Blume–Capel model on the close-packed bilayer, with J₁, J₁′, J₂, J₃ and D

The infinite close-packed bilayer consists of the integer points (x, y, z) with z = 0 or 1 and x − y ≡ z mod 3, with metric R² = x² + xy + y² + 2z². Each site has a spin S = 0 or ±1, and H = Σ J SᵢSⱼ + Σ D Sᵢ², counting each pair once, with couplings labelled by symmetry class.

class | R² | example | pairs per site
1 | 3 | (0,0,0) to (1,1,0), Δz = 0 | 3
1′ | 3 | (0,0,0) to (1,0,1), Δz = ±1 | 3/2
2 | 6 | (0,0,0) to (0,2,1) | 3/2
3 | 9 | (0,0,0) to (3,0,0), Δz = 0 | 3

Bound the ground-state energy per site, E₀, for (J₁, J₁′, J₂, J₃, D) = (4, −1, −2, 1, 2), (3, 1, 1, −1, 2), (3, −1, −1, −1, −1) and (−4, 4, 2, 1, 1).

With spatial averages Q = ⟨S²⟩ and C = ⟨SᵢSⱼ⟩, the energy per site is E = 3J₁C₁ + (3/2)J₁′C₁′ + (3/2)J₂C₂ + 3J₃C₃ + DQ. An inequality that holds in every state of a small cluster can be averaged over all the cluster's symmetry images. That makes it a linear constraint on these moments in any configuration, periodic or not. Below, a, b, c, … are the values on a cluster's sites, in order, and brackets give the classes of their pairs. Each step adds a constraint that the last optimum violates, and minimizes E again. The steps were picked from a wider search, with the final certificate known.

For (4, −1, −2, 1, 2), E = 2Q + 12C₁ − (3/2)C₁′ − 3C₂ + 3C₃. Term by term, E ≥ −39/2 at the moments (Q, C₁, C₁′, C₂, C₃) = (0, −1, 1, 1, −1).
On the pair a (0,0,0), b (0,2,1) [in class 2], the integer N = a−b has ⟨N⟩ = 0 and ⟨N²⟩ = 2Q − 2C₂, so N(N−1) ≥ 0 gives L₁ = Q − C₂ ≥ 0. It was −1 at the last optimum; now linear programming gives E ≥ −35/2 at (1, −1, 1, 1, −1).
On the right triangle a (0,0,0), b (3,0,0), c (1,0,1) [ac in class 1′; bc in 2; ab in 3], (3c−a−2b)(3c−a−2b−1) ≥ 0 gives L₂ = 7Q − 3C₁′ − 6C₂ + 2C₃ ≥ 0. It was −4; now E ≥ −31/2 at (1, −1, 1, 1/3, −1).
On (0,0,0), (1,1,0), (−1,2,0) [all pairs in class 1], ab + ac + bc ≥ −1 in all 3³ states, so L₃ = 1 + 3C₁ ≥ 0. It was −2; now E ≥ −15/2 at (1, −1/3, 1, 1/3, −1).
On (0,0,0), (3,0,0), (0,3,0) [all pairs in class 3], ab + ac + bc ≥ −1 in all 3³ states, so L₄ = 1 + 3C₃ ≥ 0. It was −2; now E ≥ −37/6 at (1, −1/3, 1, 5/9, −1/3).
On (0,0,0), (1,1,0), (0,2,1) [ab in 1; bc in 1′; ac in 2], a² + c² + ab − 2ac − bc ≥ 0 in all 3³ states, so L₅ = 2Q + C₁ − C₁′ − 2C₂ ≥ 0. It was −4/9; now E ≥ −11/2 at (1, −1/3, 1, 1/3, −1/3).
The certificate is E + 11/2 = (7/2)L₃ + L₄ + (3/2)L₅ + (1 − Q), in which no term is negative. From above, a search of periodic cells suggests S = −1 where x + y ≡ 0 mod 2; otherwise S = +1 (4-site cell). Per cell SᵢSⱼ sums to −4 over 12, −2 over 6, 6 over 6 and −4 over 12 pairs, and the moments are (1, −1/3, −1/3, 1, −1/3), so E₀ = −11/2.
Relative to the ordering energy (a uniformly random configuration’s energy minus this one’s), 4/3 + 11/2 = 41/6, the gap went 205%, 176%, 146%, 29%, 9.8%, 0, and dropping one constraint reopens it to 102% (L₃), 29% (L₄) or 9.8% (L₅). The simpler choice of S = 0 everywhere has moments (0, 0, 0, 0, 0), so the certificate's nonzero terms are L₃ = 1, L₄ = 1 and 1 − Q = 1, and it lies (7/2)·1 + 1 + 1 = 11/2 above the lower bound.

For (3, 1, 1, −1, 2), E = 2Q + 9C₁ + (3/2)C₁′ + (3/2)C₂ − 3C₃. With L₁ to L₅, E ≥ −9 at (0, −1/3, −1, −1, 1).
On (0,0,0), (3,0,0) [in class 3], (b−a)(b−a−1) ≥ 0 gives L₆ = Q − C₃ ≥ 0. It was −1; now E ≥ −7 at (1, −1/3, −1, −1, 1).
On the sites of L₅, ab + ac + bc ≥ −1 in all 3³ states, so L₇ = 1 + C₁ + C₁′ + C₂ ≥ 0. It was −4/3; now E ≥ −5 at (1, −1/3, −1, 1/3, 1).
On the sites of L₂, a² + b² − 2ab + ac − bc ≥ 0 in all 3³ states, so L₈ = 2Q + C₁′ − C₂ − 2C₃ ≥ 0. It was −4/3, but (1, −1/3, −1/3, −1/3, 1) still reaches −5.
On a (0,0,0), b (1,1,0), c (−1,2,0), d (1,0,1), e (0,2,1), add these lines, whose means follow the arrows:
  ab + ac + bc + de → 4C₁
  ad + bd + be + ce → 4C₁′
  ae + cd → 2C₂
Over 3⁵ states the least sum is −2, so L₉ = 1 + 2C₁ + 2C₁′ + C₂ ≥ 0. It was −2/3, but (1, −1/3, 1/3, −1, 1) still reaches −5.
On the sites of L₂, −ab − ac + bc ≥ −1 in all 3³ states, so L₁₀ = 1 − C₁′ + C₂ − C₃ ≥ 0. It was −4/3; now E ≥ −13/3 at (1, −1/3, −1/9, −1/9, 1).
The certificate is E + 13/3 = (7/3)L₃ + 2L₆ + L₉ + (1/2)L₁₀ + (1/2)(1 − C₃). Take S = −1 where 3x + z ≡ 0, 1, 3 mod 9; otherwise S = +1 (6-site cell). Per cell SᵢSⱼ sums to −6 over 18, −1 over 9, −1 over 9 and 18 over 18 pairs, which matches the optimum, so E₀ = −13/3.
Relative to the ordering energy, 4/3 + 13/3 = 17/3, the gap went 82%, 47%, 12%, 12%, 12%, 0, and dropping one constraint reopens it to 82% (L₃), 5.9% (L₆), 12% (L₉) or 12% (L₁₀). For general couplings the multipliers are (3J₁ − J₁′ − J₂)/3 on L₃, D on L₆, (J₁′ + J₂)/2 on L₉, (2J₂ − J₁′)/2 on L₁₀ and (J₁′ − 2J₂ − 6J₃ − 2D)/2 on (1 − C₃). Varying J₁′ alone, the proof holds for 0 ≤ J₁′ ≤ 2.

For (3, −1, −1, −1, −1), E = −Q + 9C₁ − (3/2)C₁′ − (3/2)C₂ − 3C₃. With L₁ to L₁₀, E ≥ −26/3 at (1, −1/3, 5/9, 5/9, 1).
On the sites of L₅, ab − ac − bc ≥ −1 in all 3³ states, so L₁₁ = 1 + C₁ − C₁′ − C₂ ≥ 0. It was −4/9; now E ≥ −8 at (1, −1/3, 1/3, 1/3, 1).
On a (0,0,0), b (1,1,0), c (−1,2,0), d (1,0,1), e (0,2,1) [ab, ac, bc, de in 1; ad, bd, be, ce in 1′; ae, cd in 2], N = 2a+b+c−2d−2e has ⟨N⟩ = 0 and ⟨N²⟩ = 14Q + 18C₁ − 20C₁′ − 12C₂, so N(N−1) ≥ 0 gives L₁₂ = 7Q + 9C₁ − 10C₁′ − 6C₂ ≥ 0. It was −4/3; now E ≥ −31/4 at (1, −1/3, 1/4, 1/4, 1).
On the regular octahedron a (0,0,0), b (1,1,0), c (−1,2,0), d (1,0,1), e (−1,1,1), f (0,2,1) [ab, ac, bc, de, df, ef in 1; ad, ae, bd, bf, ce, cf in 1′; af, be, cd in 2], N = d+e+f−a−b−c has ⟨N⟩ = 0 and ⟨N²⟩ = 6Q + 12C₁ − 12C₁′ − 6C₂, so N(N−1) ≥ 0 gives L₁₃ = Q + 2C₁ − 2C₁′ − C₂ ≥ 0. It was −5/12; now E ≥ −22/3 at (1, −1/3, 1/9, 1/9, 1).
The certificate is E + 22/3 = (7/3)L₃ + (1/2)L₈ + L₁₃ + 3(1 − Q) + 2(1 − C₃). Take S = +1 where y ≡ 0 mod 3; otherwise S = −1 (6-site cell). Per cell SᵢSⱼ sums to −6 over 18, 1 over 9, 1 over 9 and 18 over 18 pairs, which matches the optimum, so E₀ = −22/3.
Relative to the ordering energy, −2/3 + 22/3 = 20/3, the gap went 20%, 10%, 6.3%, 0, and dropping one constraint reopens it to 18% (L₃), 10% (L₈) or 6.3% (L₁₃). As C₂ = 1/9 + (2/9)L₃ − (2/3)L₈ − (1/3)L₁₃ − (5/3)(1 − Q) + (4/3)(1 − C₃), any configuration within ε of E₀ has 1/9 − (4/3)ε ≤ C₂ ≤ 1/9 + (2/3)ε.

For (−4, 4, 2, 1, 1), E = Q − 12C₁ + 6C₁′ + 3C₂ + 3C₃. With L₁ to L₁₃, E ≥ −22 at (0, 1, −1, −1, −1/3).
On (0,0,0), (1,1,0) [in class 1], (b−a)(b−a−1) ≥ 0 gives L₁₄ = Q − C₁ ≥ 0. It was −1; now E ≥ −21 at (1, 1, −1, −1, −1/3).
On (0,0,0), (3,0,0), (1,1,0) [ac, bc in 1; ab in 3], (2c−a−b)(2c−a−b−1) ≥ 0 gives L₁₅ = 3Q − 4C₁ + C₃ ≥ 0. It was −4/3; now E ≥ −17 at (1, 1, −1, −1, 1).
The certificate is E + 17 = 3L₁₅ + 8(1 − Q) + 6(1 + C₁′) + 3(1 + C₂). Take S = −1 where z ≡ 1 mod 2; otherwise S = +1 (2-site cell). Per cell SᵢSⱼ sums to 6 over 6, −3 over 3, −3 over 3 and 6 over 6 pairs, which matches the optimum, so E₀ = −17.
Relative to the ordering energy, 2/3 + 17 = 53/3, the gap went 28%, 23%, 0, and dropping one constraint reopens it to 23% (L₁₅). For general couplings the multipliers are 3J₃ on L₁₅, 9J₃ − D on (1 − Q), −3J₁ − 12J₃ on (1 − C₁), 3J₁′/2 on (1 + C₁′) and 3J₂/2 on (1 + C₂). Varying J₂ alone, the proof holds for J₂ ≥ 0.

The searches whose results were kept took 0.5 s.